Quantum Max Cut on a graph with 7 vertices and 11 edges

On 7 qubits, hᵢⱼ = (1 − SWAPᵢⱼ)/2 projects on a singlet. Bound the top eigenvalue λ of Σ hᵢⱼ over the 11 edges 1–2, 1–3, 2–3, 2–4, 3–4, 4–5, 4–6, 4–7, 5–6, 5–7, 6–7.

Bounds are rounded outwards (lower ones down, upper ones up). Percentages come from the printed bounds, and the share of λ that the matching achieves is rounded down.

Any state's score bounds λ from below. A maximum cut, {1,4,7} | {2,3,5,6}, misses 2–3, 4–7, 5–6, and scores 8/2 as a product state. Singlets on the matching 1–3, 4–7, 5–6 leave 1/4 on the other edges, and score 3 + 8/4 = 5.

From above, a star of d edges has Σh ≤ (d+1)/2, so the positive parts of 2⟨h⟩ − 1 form a fractional matching. Its dual, yᵢ + yⱼ ≥ 1 with y = 1/2 on every vertex, gives λ ≤ (11 + 3.5)/2 = 7.25.

Squares of Hermitian operators are nonnegative, and expand by h² = h and {hᵢⱼ, hᵢₖ} = (hᵢⱼ + hᵢₖ − hⱼₖ)/2.
  (8 − 3(h₂₄ + h₃₄ + h₄₅ + h₄₆ + h₄₇))² = 64 − 21(h₂₄ + h₃₄ + h₄₅ + h₄₆ + h₄₇) − 4.5(h₂₃ + h₂₅ + h₂₆ + h₂₇ + h₃₅ + h₃₆ + h₃₇ + h₅₆ + h₅₇ + h₆₇), weight 4
  (3 − 2(h₁₂ + h₁₃ + h₂₃))² = 9 − 6(h₁₂ + h₁₃ + h₂₃), weight 14
  (3 − 2(h₅₆ + h₅₇ + h₆₇))² = 9 − 6(h₅₆ + h₅₇ + h₆₇), weight 11
The weighted sum is ≥ 0, with constant 4×64 + 14×9 + 11×9 = 481. Dropping non-edges, each coefficient of −h should reach 84:
  1–2, 1–3: 14×6 = 84
  2–3: 4×4.5 + 14×6 = 102
  2–4, 3–4: 4×21 = 84
  4–5, 4–6, 4–7: 4×21 = 84
  5–6, 5–7, 6–7: 4×4.5 + 11×6 = 84
So λ ≤ 481/84 < 5.7262.

Diagonalization certifies 5.45160 ≤ λ ≤ 5.45161. Measured from the lower end, the stars are 33% off and these squares 5.0%. At level k of a hierarchy, a semidefinite program finds the best sum of squares of degree-k polynomials in Paulis or swaps:
  Pauli level 1 (8 moments): λ ≤ 6.5001, 19% off
  swap level 1 (28 moments): λ ≤ 5.4727, 0.39% off
  Pauli level 2 (28 moments): λ ≤ 5.45184, 0.0044% off
  swap level 2 (44 moments, 0.3 s): λ ≤ 5.45161, <0.001% off

Uncertified ⟨h⟩ at swap level 1 (in brackets, one of several top eigenstates, symmetrized), for one edge of each symmetry class: 0.74 (0.74) on 1–2, 0.01 (0.00) on 2–3, 0.65 (0.65) on 2–4, 0.39 (0.39) on 4–5, 0.50 (0.50) on 5–6.

Total spin 7/2 scores 0. For each lower total spin S, the top eigenvalue, and its bound from swap level 1 with ⟨hS²⟩ = S(S+1)⟨h⟩ imposed:
  S = 5/2, irrep [6,1], dimension 7 − 1 = 6: x/2 ≈ 3.066, where x³ − 10x² + 26x − 14 = 0; bound 3.067
  S = 3/2, irrep [5,2], dimension 21 − 7 = 14: x/2 ≈ 4.417, where x⁴ − 20x³ + 136x² − 364x + 300 = 0; bound 4.539
  S = 1/2, irrep [4,3], dimension 35 − 21 = 14: x/2 ≈ 5.452, where x³ − 26x² + 220x − 604 = 0; bound 5.458
Only S = 1/2 has a bound reaching λ.

By the printed squares alone, the matching achieves 5/5.7262 ≥ 87.3% of λ.